The fourth ²P° level of Ar¹⁵⁺, by projecting the repulsion

Ar¹⁵⁺ has three electrons around a clamped point nucleus of charge Z = 18. In the continuum, H = Σᵢ(pᵢ²/2 − 18/rᵢ) + Σᵢ<ⱼ 1/rᵢⱼ hartree. The sector ²P° has spin 1/2, L = 1 and odd parity, with multiplets at E₁ ≤ E₂ ≤ …. Enclose E₄.

Bounds and ranges are rounded outwards (lower ends down, upper ends up), with the blocks' levels rounded down. The shares kept and each step's gap come from the printed numbers.

Without repulsion the orbitals lie at −162/n², and ²P° begins with 1s²2p at −364.5; 1s²3p at −342; 1s²4p at −334.125; 1s²5p at −330.48; 1s²6p at −328.5. So E₄ ≥ −330.48. As Z → ∞ the fourth level becomes 1s²5p. The hydrogenic Slater integrals of 1s²5p, in units of Z, are F⁰ = 5/8 for 1s²; F⁰ = 0.03949, G¹ = 0.002787 for 1s5p.

For a projector P on pair functions, Cauchy–Schwarz gives 1/r₁₂ ≥ P(P r₁₂ P)⁻¹P (Bazley). With a single function this replaces ⟨1/r₁₂⟩ by 1/⟨r₁₂⟩. At Z = 18 the three pairs of 1s²5p ²P° are:
pair | number | ⟨1/r₁₂⟩ | ⟨r₁₂⟩ | share kept
1s² ¹S | 1 | F⁰ = 11.25 | 0.1215 | 73%
1s5p ³P° | 3/2 | F⁰ − G¹/3 = 0.6941 | 2.030 | 71%
1s5p ¹P° | 1/2 | F⁰ + G¹/3 = 0.7275 | 2.030 | 68%
Summed over pairs, that keeps 9.22 of a repulsion of 12.7.

Let P cover all pairs from 1s, 2p–5p, so that an electron outside this set feels no repulsion. Lower all omitted orbitals of each l to the first of them, written for instance ≥6p (Fox). This comparison Hamiltonian splits into blocks. The inner block, with all three in the set, has 68 states, starting at −349.081, −330.505, −324.047 and −321.087. The others have infinitely degenerate levels. Here are the lowest few, one for each symmetry of the core, which is named by its largest component:
1s² ¹S + ≥6p: −315.716 − 162/36 ≥ −320.216
1s2p ³P° + ≥2s: −198.972 − 162/4 ≥ −239.472
No such block undercuts −321.087, so E₄ ≥ −321.087.

Next we add hydrogenic shells or compact orbitals r^(l+j) exp(−36r), j = 0, 1, …, whose one-electron levels are also replaced by lower bounds. Compact (1,1) means one s and one p in all. At each step E₄ lies above the lesser of the two block columns, and below full CI in the same orbitals, all verified in interval arithmetic. Gaps are relative to 12.449, the best CI energy's rise above −330.48, and times leave out the integrals and the other moves.
step | added | states | inner block's fourth level | lowest other block | CI | gap | seconds | other moves tried, and their gaps
1 | 1s, 2p–5p | 68 | −321.087 | ¹S + ≥6p at −320.216 | −317.521 | 29% | 0.04 | –
2 | compact (1,1) | 145 | −319.073 | ¹S + ≥6p at −318.209 | −317.593 | 12% | 0.03 | 6p: 26%
3 | compact (2,2,1) | 324 | −318.643 | ¹S + ≥6p at −317.793 | −317.676 | 7.8% | 0.1 | 6p: 9.3%
4 | 6p | 469 | −318.587 | ¹S + ≥7p at −316.600 | −317.935 | 5.2% | 0.08 | compact (3,3,2,1): 6.3%; 3d: 7.8%
5 | compact (3,3,2,1) | 981 | −318.447 | ¹S + ≥7p at −316.481 | −317.963 | 3.9% | 0.07 | 7p: 4.8%; 3d: 5.2%
6 | compact (5,4,3,2) | 2024 | −318.370 | ¹S + ≥7p at −316.422 | −317.978 | 3.1% | 0.1 | 7p: 3.5%; 3d: 3.9%
7 | compact (7,6,5,4,3) | 6723 | −318.272 | ¹S + ≥7p at −316.358 | −317.998 | 2.2% | 0.4 | 7p: 2.8%; 3d: 3.1%
8 | 7p | 7536 | −318.253 | ¹S + ≥8p at −315.583 | −318.019 | 1.9% | 0.5 | 3d: 2.2%
9 | 8p | 8429 | −318.244 | ¹S + ≥9p at −315.051 | −318.027 | 1.7% | 0.6 | 3d: 1.9%
10 | 9p | 9408 | −318.239 | ¹S + ≥10p at −314.671 | −318.031 | 1.7% | 0.6 | 3d: 1.7%
Thus −318.239 ≤ E₄ ≤ −318.031, from step 10.

These diagnostics are uncertified, and use unrounded values. The last CI state's repulsion of 12.2 comes mainly from the pair symmetries below. The fourth column is the share that the projection misses in each step's own CI state. The last is how far the fourth inner level, whichever state that then is, falls if this symmetry's repulsion is dropped.
symmetry | pairs | repulsion | missed at steps 1–10 | fall
¹S | 1.00 | 10.9 | 26%, 6.5%, 3.3%, 3.3%, 2.4%, 1.9%, 1.3%, 1.3%, 1.3%, 1.3% | 10.9
³P° | 1.50 | 0.954 | 32%, 23%, 15%, 6.3%, 3.8%, 2.4%, 1.1%, 0.79%, 0.66%, 0.59% | 0.944
¹P° | 0.50 | 0.333 | 37%, 25%, 15%, 7.0%, 4.1%, 2.7%, 1.3%, 1.0%, 0.88%, 0.82% | 0.319
In all 0.15 is missed, 95% of it in ¹S pairs, against a last gap of 0.208. Traces aside, the CI state (in brackets, the inner block's) has 2.000 (2.000) s and 1.000 (1.000) p electrons, and in unscreened orbitals it includes 85.2% (88.1%) 1s²5p, 9.5% (6.8%) 1s²6p, 3.3% (2.8%) 1s²4p and 0.90% (0.58%) 1s²7p.

The ²P° continuum starts at the lowest ¹S level of Ar¹⁶⁺, which a separate calculation puts in [−312.91, −312.90]. So E₄ is bound by 5.12 to 5.34 hartree (139.3 to 145.4 eV). Step 10's other eigenvalues put E₁ in [−345.519, −345.344], E₂ in [−327.438, −327.245] and E₃ in [−321.142, −320.941]. With the inner block's next level in place of its fourth, the lower bound on E₅ first clears −318.031 at step 3, with −317.793, and reaches −316.664 at step 10, which proves E₅ − E₄ ≥ 1.367.

Beyond first order, Δ = E₄ + (51/50)Z² − 0.70305Z lies in [−0.414, −0.205]. Projection and CI at other charges give:
Si¹¹⁺, Z = 14 (1s, 2p–9p + 25 compact): E₄ in [−190.444, −190.288], Δ in [−0.367, −0.210]
Fe²³⁺, Z = 26 (1s, 2p–9p + 25 compact): E₄ in [−671.745, −671.440], Δ in [−0.505, −0.199]